Heat-bath dynamics of sequences of 4 letters with forbidden neighbours

Each site of an infinite chain holds one of a, b, c, d. There may be no string bd, cb, da or dd. All allowed configurations have equal weight. At rate 1 each site is redrawn given all the others. Bound the generator's gap Δ in equilibrium.

All bounds are rounded outwards (lower ones down, upper ones up). The percentage width comes from the printed bounds, as does the percentage after “at least”, which is rounded down.

Minus the generator is H = Σhᵢ, with projectors hᵢ = 1 − (conditional average over site i). In each context, with a dot for that site, the odds of a:b:c:d are
1:1:1:0 in a·a b·a b·c
1:1:0:1 in a·b
1:1:1:1 in a·c
1:0:1:0 in a·d b·d c·a c·d
1:1:0:0 in b·b
1:0:0:1 in c·b
1:0:1:1 in c·c
0:1:1:0 in d·a d·c
Elsewhere its value is forced.
The moves connect all fillings of 2 or more sites, so only constants are invariant.

Path coupling gives Δ ≥ κ if a one-site difference between two copies always heals faster, by κ, than it spreads. The same update rule extends to forbidden configurations, so the copies may pass through those. The difference heals at rate 1, and spreads at the total variation by which it shifts a neighbour's law. When the site beyond is a, b, c, d, that is:
difference | left | right | worst total
a/b | 1/3, 1/3, 1/2, 1/2 | 0, 1/3, 1/4, 0 | 5/6
a/c | 1/4, 0, 1/3, 0 | 1/3, 1/3, 1/4, 0 | 2/3
a/d | 1/3, 1/3, 0, 1/2 | 1/3, 2/3, 1/2, 1/2 | 7/6
b/c | 1/4, 1/3, 1/3, 1/2 | 1/3, 1/2, 1/3, 0 | 1
b/d | 2/3, 1/2, 1/2, 1 | 1/3, 1/2, 1/3, 1/2 | 3/2
c/d | 1/2, 1/3, 1/3, 1/2 | 1/2, 1, 2/3, 1/2 | 3/2
So κ = 1 − 3/2 = −1/2, which fails.

H² is H plus anticommutators, and only nearby ones can be negative. They obey {hᵢ,hⱼ} ≥ −c(hᵢ + hⱼ), with c the largest canonical correlation below 1 between the two sites, given the rest. The leading cases, one for each nonzero value:
context | joint weights | c²
a··a | [[1,1,1,0], [1,1,1,0], [1,0,1,0], [0,1,1,0]] | (36x − 1)(6x − 1) = 0, x = 1/6
a··b | [[1,1,0,1], [1,1,0,0], [1,0,0,1], [0,1,0,0]] | 36x² − 17x + 1 = 0, x = (17 + √145)/72
a··c | [[1,1,1,1], [1,1,1,0], [1,0,1,1], [0,1,1,0]] | (4x − 1)(1296x² − 81x + 1) = 0, x = 1/4
a··d | [[1,0,1,0], [1,0,1,0], [1,0,1,0], [0,0,1,0]] | 1/8
b··a | [[1,1,1,0], [1,1,1,0], [1,0,1,0], [0,0,0,0]] | 1/9
c··b | [[1,1,0,1], [0,0,0,0], [1,0,0,1], [0,1,0,0]] | 1/2
c··c | [[1,1,1,1], [0,0,0,0], [1,0,1,1], [0,1,1,0]] | 144x² − 46x + 1 = 0, x = (23 + √385)/144
d··c | [[0,0,0,0], [1,1,1,0], [1,0,1,1], [0,0,0,0]] | 1/3
So c ≤ 0.708: H² ≥ (1 − 2c)H has coefficient −0.416 and fails.

The transfer matrix on a, b, c, d is [[1,1,1,1], [1,1,1,0], [1,0,1,1], [0,1,1,0]]. From x⁴ − 3x³ − x + 1 = 0 its top eigenvalue is 3.071, with left vector (1, 0.8344, 1.237, 0.7284) and right (1, 0.8344, 0.7284, 0.5088). Unrounded, these give P(aa) = 0.10970, P(ab) = 0.09153, P(ac) = 0.07990, P(ad) = 0.05581, P(ba) = 0.09153, P(bb) = 0.07637, P(bc) = 0.06667, P(ca) = 0.13572, P(cc) = 0.09885, P(cd) = 0.06905, P(db) = 0.06667, P(dc) = 0.05820.

Upper bounds. A test function Σₓe^(ikx)uₓ gives Δ ≤ f/S, its Dirichlet form over its variance, per site. Below, [w] is 1 where the string w occurs and 0 elsewhere. For u = [b] − [c] at k = 0, f sums probability × rate × |change|² over one direction of each move that contributes: a(b→a)a 0.0357 × 1/3 × 1; a(b→a)b 0.0298 × 1/3 × 1; a(b→a)c 0.0260 × 1/4 × 1; a(c→a)a 0.0357 × 1/3 × 1; a(c→a)c 0.0260 × 1/4 × 1; a(c→a)d 0.0182 × 1/2 × 1; a(c→b)a 0.0357 × 1/3 × 4; a(c→b)c 0.0260 × 1/4 × 4; a(d→b)b 0.0298 × 1/3 × 1; a(d→b)c 0.0260 × 1/4 × 1; a(d→c)c 0.0260 × 1/4 × 1; b(b→a)a 0.0298 × 1/3 × 1; b(b→a)b 0.0249 × 1/2 × 1; b(b→a)c 0.0217 × 1/3 × 1; b(c→a)a 0.0298 × 1/3 × 1; b(c→a)c 0.0217 × 1/3 × 1; b(c→a)d 0.0152 × 1/2 × 1; b(c→b)a 0.0298 × 1/3 × 4; b(c→b)c 0.0217 × 1/3 × 4; c(c→a)a 0.0442 × 1/2 × 1; c(c→a)c 0.0322 × 1/3 × 1; c(c→a)d 0.0225 × 1/2 × 1; c(d→c)c 0.0322 × 1/3 × 1; d(c→b)a 0.0260 × 1/2 × 4; d(c→b)c 0.0189 × 1/2 × 4. S is the Fourier sum of the covariances at all distances, and both come from unrounded values. The best few distinct bounds from each length of string, with k the best multiple of π/2 or π/3 for each u:
u | mean | covariance at distance 0, 1, … | k | S | f | Δ ≤
[b] | 0.235 | 0.180, 0.0213, −0.00529 | 0 | 0.2154 | 0.1324 | 0.615
[d] | 0.125 | 0.109, −0.0156, −0.00236 | π | 0.1323 | 0.07927 | 0.600
[b] − [c] | −0.0691 | 0.533, 0.104, 0.00266 | 0 | 0.755 | 0.420 | 0.557
[c] − [d] | 0.179 | 0.397, −0.0603, −0.00502 | π | 0.4944 | 0.2853 | 0.578
[cd] | 0.0691 | 0.0643, −0.00477, 0.00255 | π | 0.0786 | 0.0678 | 0.863
[db] | 0.0667 | 0.0622, −0.00444, −0.00444 | 2π/3 | 0.07143 | 0.06078 | 0.851
Optimizing u on 2, 3, 4, 5 sites (8, 25, 77, 236 parameters, 0.4 s) gives Δ ≤ 0.396, 0.3771, 0.3760, 0.3760 at k = 2π/3.

Lower bounds. Let εₘ be the least nonzero level of m consecutive terms with the worst fixed boundary. Terms more than 1 apart commute, so their products are ≥ 0, and ‖h‖ ≤ 1. Squaring the block and adding its translates, as Knabe did, then gives Δ ≥ (mεₘ − 1)/(m − 1). Gosset and Mozgunov's weights j(m + 1 − j) on the terms give (35/32)(ε₅ − 1/7) at m = 5. A semidefinite program also finds a γ for which H² − γH splits into positive m-term pieces and positive distant products, so Δ ≥ γ.
m | largest matrix | εₘ ≥ | that boundary | Knabe | Gosset–Mozgunov | unknowns in the program | γ | seconds
2 | 12 | 0.2928 | c…b | none | none | 29 | 0.110 | 0.06
3 | 37 | 0.3141 | d…b | none | 0.0195 | 388 | 0.358 | 0.2
4 | 114 | 0.3285 | c…b | 0.104 | 0.152 | 4024 | 0.3740 | 16
5 | 350 | 0.3308 | c…b | 0.1635 | 0.205 | – | not run | 0.4

So 0.3740 ≤ Δ ≤ 0.3760, a width of 0.53% of the upper bound. The level ε₅ ≤ 0.3309, with 2, 4, 8, 48, 38% of its energy on successive terms, lies at least 11% below Δ: the ends put it inside the bulk gap.